The best order of 9 unequal screened charges in a linear harmonic trap

9 classical particles move on the x axis: 4 of kind A (charge q = 2, trap energy x²), 4 of kind B (charge q = 2, trap energy x² − 0.4x) and 1 of kind C (charge q = 3, trap energy 1.5x²). A pair at distance r adds qq′ exp(−r)/r. Find the order in the ground state, and enclose its energy E₀.

Bounds, including the cost of other orders, are rounded outwards (lower ones down, upper ones up), and the closest rival's energy down and its slack up. Percentages come from the printed bounds.

In a fixed order each pair energy is convex in x′ − x, so it lies above its tangent at trial positions, a constant force qq′ e⁻ʳ(1 + r)/r². The particles then decouple. With G the net force on one from the others and the linear term, minimizing kx²/2 − Gx, where k = q, gives E ≥ E_trial − Σ (kx − G)²/(2k) for that whole order. Take AAAACBBBB at −2.885, −2.038, −1.322, −0.659, 0.079, 0.824, 1.491, 2.21, 3.059. For each later particle, a row gives the distance, the pair energy and the force on that particle.
A₁ | 0.847, 2.024553, 4.4148 | 1.563, 0.536165, 0.8792 | 2.226, 0.193997, 0.2811 | 2.964, 0.104478, 0.1397 | 3.709, 0.026424, 0.0335 | 4.376, 0.011495, 0.0141 | 5.095, 0.00481, 0.0058 | 5.944, 0.001764, 0.0021
A₂ | 0.716, 2.730185, 6.5433 | 1.379, 0.730472, 1.2602 | 2.117, 0.341216, 0.5024 | 2.862, 0.07988, 0.1078 | 3.529, 0.033249, 0.0427 | 4.248, 0.013458, 0.0166 | 5.097, 0.004799, 0.0057
A₃ | 0.663, 3.108918, 7.7981 | 1.401, 1.055034, 1.8081 | 2.146, 0.217989, 0.3196 | 2.813, 0.085353, 0.1157 | 3.532, 0.033122, 0.0425 | 4.381, 0.011425, 0.014
A₄ | 0.738, 3.886741, 9.1533 | 1.483, 0.612153, 1.0249 | 2.15, 0.216715, 0.3175 | 2.869, 0.07913, 0.1067 | 3.718, 0.026124, 0.0332
C₅ | 0.745, 3.823363, 8.9554 | 1.412, 1.035363, 1.7686 | 2.131, 0.334261, 0.4911 | 2.98, 0.102267, 0.1366
B₆ | 0.667, 3.077937, 7.6925 | 1.386, 0.721713, 1.2424 | 2.235, 0.191485, 0.2772
B₇ | 0.719, 2.71065, 6.4807 | 1.568, 0.53179, 0.8709
B₈ | 0.849, 2.015748, 4.39
particle | G | kx | slack
A₁ | −5.7703 | −5.77 | 2.25×10⁻⁸
A₂ | −4.0639 | −4.076 | 3.66×10⁻⁵
A₃ | −2.6755 | −2.644 | 0.000248
A₄ | −1.2962 | −1.318 | 0.000119
C₅ | 0.2518 | 0.237 | 3.65×10⁻⁵
B₆ | 1.6291 | 1.648 | 8.93×10⁻⁵
B₇ | 2.9995 | 2.982 | 7.66×10⁻⁵
B₈ | 4.3958 | 4.42 | 0.000146
B₉ | 6.1297 | 6.118 | 3.42×10⁻⁵
The rows' pair energies sum to 2.903686 + 3.933259 + 4.511841 + 4.820863 + 5.295254 + 3.991135 + 3.24244 + 2.015748, and the trap adds 28.778034. The minimum for AAAACBBBB is therefore in [59.49147, 59.49227].

trial for AAAACBBBB | lower | upper | gap/E₀
equal spacing 0.7 from −2.7, matched to the equilibrium | 48 | 61 | 22%
equilibrium rounded to 0.1 | 50.9 | 59.8 | 15%
equilibrium rounded to 0.01 | 59.445 | 59.494 | 0.082%
equilibrium rounded to 0.001 | 59.49147 | 59.49227 | 0.0013%

The closest rival, AAACABBBB, taken at −2.875, −2.026, −1.306, −0.541, 0.193, 0.839, 1.501, 2.218, 3.067, has the unbalanced forces −0.001, −0.006, 0.033, −0.038, 0.018, −0.027, 0.027, −0.001, −0.004, so it can't go below its energy less its slack, 59.5342 − 0.0010 = 59.5332. Certifying all 630 orders at their equilibria, in interval arithmetic, took 1.4 s. The table has the lowest 14 and the highest two.
rank | order | spacings | E, at least
1 | AAAACBBBB | 0.85, 0.72, 0.66, 0.74, 0.74, 0.67, 0.72, 0.85 | 59.49223
2 | AAACABBBB | 0.85, 0.72, 0.76, 0.73, 0.65, 0.66, 0.72, 0.85 | 59.5341
3 | AACAABBBB | 0.85, 0.83, 0.75, 0.64, 0.64, 0.66, 0.72, 0.85 | 59.706
4 | AAACBABBB | 0.85, 0.72, 0.76, 0.74, 0.64, 0.66, 0.72, 0.85 | 59.790
5 | AAAABCBBB | 0.85, 0.71, 0.66, 0.64, 0.73, 0.77, 0.72, 0.85 | 59.906
6 | AACABABBB | 0.85, 0.83, 0.75, 0.64, 0.63, 0.66, 0.72, 0.85 | 59.960
7 | ACAAABBBB | 0.97, 0.79, 0.65, 0.63, 0.64, 0.66, 0.72, 0.85 | 60.040
8 | AAACBBABB | 0.85, 0.72, 0.76, 0.74, 0.64, 0.65, 0.72, 0.85 | 60.054
9 | AAABCABBB | 0.85, 0.72, 0.67, 0.73, 0.74, 0.67, 0.72, 0.85 | 60.081
10 | AAABACBBB | 0.85, 0.71, 0.66, 0.63, 0.73, 0.77, 0.72, 0.85 | 60.161
11 | AACBAABBB | 0.86, 0.83, 0.75, 0.63, 0.63, 0.66, 0.72, 0.85 | 60.213
12 | AACABBABB | 0.86, 0.83, 0.75, 0.64, 0.63, 0.65, 0.72, 0.85 | 60.223
13 | ACAABABBB | 0.97, 0.79, 0.65, 0.63, 0.63, 0.66, 0.72, 0.85 | 60.294
14 | AAACBBBAB | 0.85, 0.72, 0.77, 0.74, 0.64, 0.66, 0.71, 0.85 | 60.339
629 | BBBABAAAC | 0.83, 0.70, 0.64, 0.62, 0.61, 0.63, 0.67, 0.88 | 66.20
630 | BBBBAAAAC | 0.83, 0.70, 0.64, 0.61, 0.61, 0.63, 0.67, 0.88 | 66.44
The first equilibrium's energy is at most 59.49224. So 59.49223 ≤ E₀ ≤ 59.49224, and the ground state is AAAACBBBB. Any other order costs at least 0.041 more, about 0.069% of E₀.